A donor in a parabolic wire

The confinement has ω_x = 0.1 and ω_y = 0.25. In effective atomic units and without spin, H = ½p² + 0.005x² + 0.03125y² − 1/r. Enclose E, the lowest level with even parity under x → −x, odd parity under y → −y and odd parity under z → −z, in the 3D continuum.

Bounds, including intermediate ones, are rounded outwards (lower ones down, upper ones up). Gaps and percentages come from the printed numbers.

Expanded, H = H₀ − 1/r with H₀ = ½p² + 0.005x² + 0.03125y². Its normal modes have Ω = 0.1 along x; Ω = 0.25 along y, with one quantum of 0.25 for the odd parity, and motion along z is free. So its spectrum in the sector starts at E₀ = 0.425.

Dropping the harmonic terms leaves the Coulomb level n = 3, so E ≥ −1/18. Giving 0.22p² to the attraction puts its level n = 3 at −(1/18)/0.44. Then H₀ − 0.22p² starts at 0.425·√0.56 ≥ 0.3180. Together, E ≥ 0.1917. From above, the trial function r² e^(−λr) with nℓ, abs(m) = 3d, 1 has ⟨H⟩ = 0.5λ² − (1/3)λ + 0.1975/λ², and λ = 0.89 gives E ≤ 0.3488.

To prove E ≥ ε, show that H − ε has no negative eigenvalue. For a share t of the kinetic energy, write H − ε = [t(p² + λ²)/2 − 1/r] + W. The bracket is diagonal in the Sturmians, which are Coulomb functions with the common exponent λ and ⟨1/r⟩ = 1. Its entries are tλn − 1, with n = radial nodes + ℓ + 1, so only the first few are negative. If W ≥ 0, then W ≥ WP(PWP)⁻¹PW for any projector P (Aronszajn), and with P on a few Sturmians that leaves a finite matrix. For one function φ, with w = ⟨s, Wφ⟩ on each Sturmian s, the determinant changes sign, so that one negative eigenvalue is lifted, if ⟨φ, Wφ⟩ + Σw²/(tλn − 1) < 0. Sturmians left out of a table have w = 0.

Take t = 0.273, λ = 1 and ε = 0.224. Then H₀ − 0.1365p² starts at 0.425·√0.727 ≥ 0.36237. That is at least ε + tλ²/2 = 0.3605, so W ≥ 0. For the single Sturmian φ with nℓ, abs(m) = 3d, 1,
  Wφ = [2.181/r − 0.724 + 0.005x² + 0.03125y²]φ.
The table has each operator's element between s and φ at λ = 1. By scaling, w is their sum with the weights −0.724, 0.005 and 0.03125, plus 2.181 for s = φ.
s (nℓ, abs(m)) | overlap | x² | y² | w | tλn − 1 | w²/(tλn − 1)
3d, 1 | 3 | 6 | 18 | 0.6015 | −0.181 | −1.999
4d, 1 | −√6/2 | −3√6 | −9√6 | 0.1611 | 0.092 | 0.2821
5d, 1 | 0 | 6√21/7 | 18√21/7 | 0.3879 | 0.365 | 0.4122
5g, 3 | 0 | 15√2/2 | −15√2/2 | −0.2784 | 0.365 | 0.2123
5g, 1 | 0 | −15√14/14 | −45√14/14 | −0.3959 | 0.365 | 0.4294
6d, 1 | 0 | −3√14/14 | −9√14/14 | −0.07918 | 0.638 | 0.009827
6g, 3 | 0 | −3√5/2 | 3√5/2 | 0.08805 | 0.638 | 0.01215
6g, 1 | 0 | 3√35/14 | 9√35/14 | 0.1252 | 0.638 | 0.02457
The last column and ⟨φ, Wφ⟩ = 0.6015 add up to −0.015 < 0. That lifts the bracket's only negative entry, so E ≥ 0.224.

Now P takes all Sturmians with n ≤ N. The upper bound is Rayleigh–Ritz's in the same shells, with its own λ, and both are checked in interval arithmetic.
N | functions | λ | t | lower | upper | gap/binding | seconds, given λ
3 | 1 | 1 | 0.28 | 0.220 | 0.349 | 0.81 | 0.01
4 | 2 | 1.3 | 0.19 | 0.221 | 0.330 | 0.68 | 0.01
5 | 5 | 1.1 | 0.215 | 0.246 | 0.285 | 0.24 | 0.01
7 | 14 | 1.1 | 0.2 | 0.2580 | 0.2705 | 0.078 | 0.01
9 | 30 | 1.1 | 0.196 | 0.2621 | 0.2670 | 0.031 | 0.02
12 | 70 | 1.1 | 0.19 | 0.26499 | 0.26596 | 0.0061 | 0.02
16 | 168 | 1.5 | 0.118 | 0.265544 | 0.265645 | 6.3e-4 | 0.2
22 | 440 | 1.5 | 0.118 | 0.2656159 | 0.2656190 | 1.9e-5 | 1
λ and t are only roughly tuned in each row, so a row can do worse than an earlier bound. The binding energy obeys 0.1593810 ≤ E₀ − E ≤ 0.1593841, and relative gaps use its lower end. The earlier lower bounds fall short of the best upper one by 202% (free atom), 46% (shared kinetic energy) and 26% (one-function projection). For a host like CdTe (mass 0.1, permittivity 10) the energy unit is 27.2 meV, so this level lies about 4.34 meV below E₀.

Keeping only the lowest angular momenta, at N = 16 and the same λ, with t searched afresh:
max ℓ | its weight in ψ at N = 22 (uncertified) | lower | upper
2 | 0.7868 | 0.221 | 0.325
4 | 0.1711 | 0.250 | 0.280
6 | 0.0335 | 0.2601 | 0.2696
8 | 0.0067 | 0.2636 | 0.2668
10 | 0.0014 | 0.26503 | 0.26594

The best Ritz function's moments (uncertified), with the first trial's in brackets, are ⟨1/r⟩ ≈ 0.230 (0.297), ⟨x²⟩ ≈ 3.65 (2.52), ⟨y²⟩ ≈ 5.51 (7.57) and ⟨z²⟩ ≈ 18.8 (7.57).

Varying a factor on the confining frequencies:
factor | E₀ | binding at least | at most
0.3 | 0.1275 | 0.11344 | 0.11346
0.7 | 0.2975 | 0.14420 | 0.14421
1 | 0.425 | 0.15938 | 0.15939
1.4 | 0.595 | 0.17484 | 0.17490

The sector's lowest level of H + gy² is concave in g, and its slope is the mean ⟨y²⟩. So the chords between lower bounds at ±g and E ≤ 0.2656190 enclose that mean.
g | lower at g | lower at −g | mean ≥ | ≤
0.002 | 0.2764739 | 0.2544358 | 5.42 | 5.60
0.0001 | 0.2661662 | 0.2650639 | 5.472 | 5.551
0.00002 | 0.2657260 | 0.2655057 | 5.35 | 5.67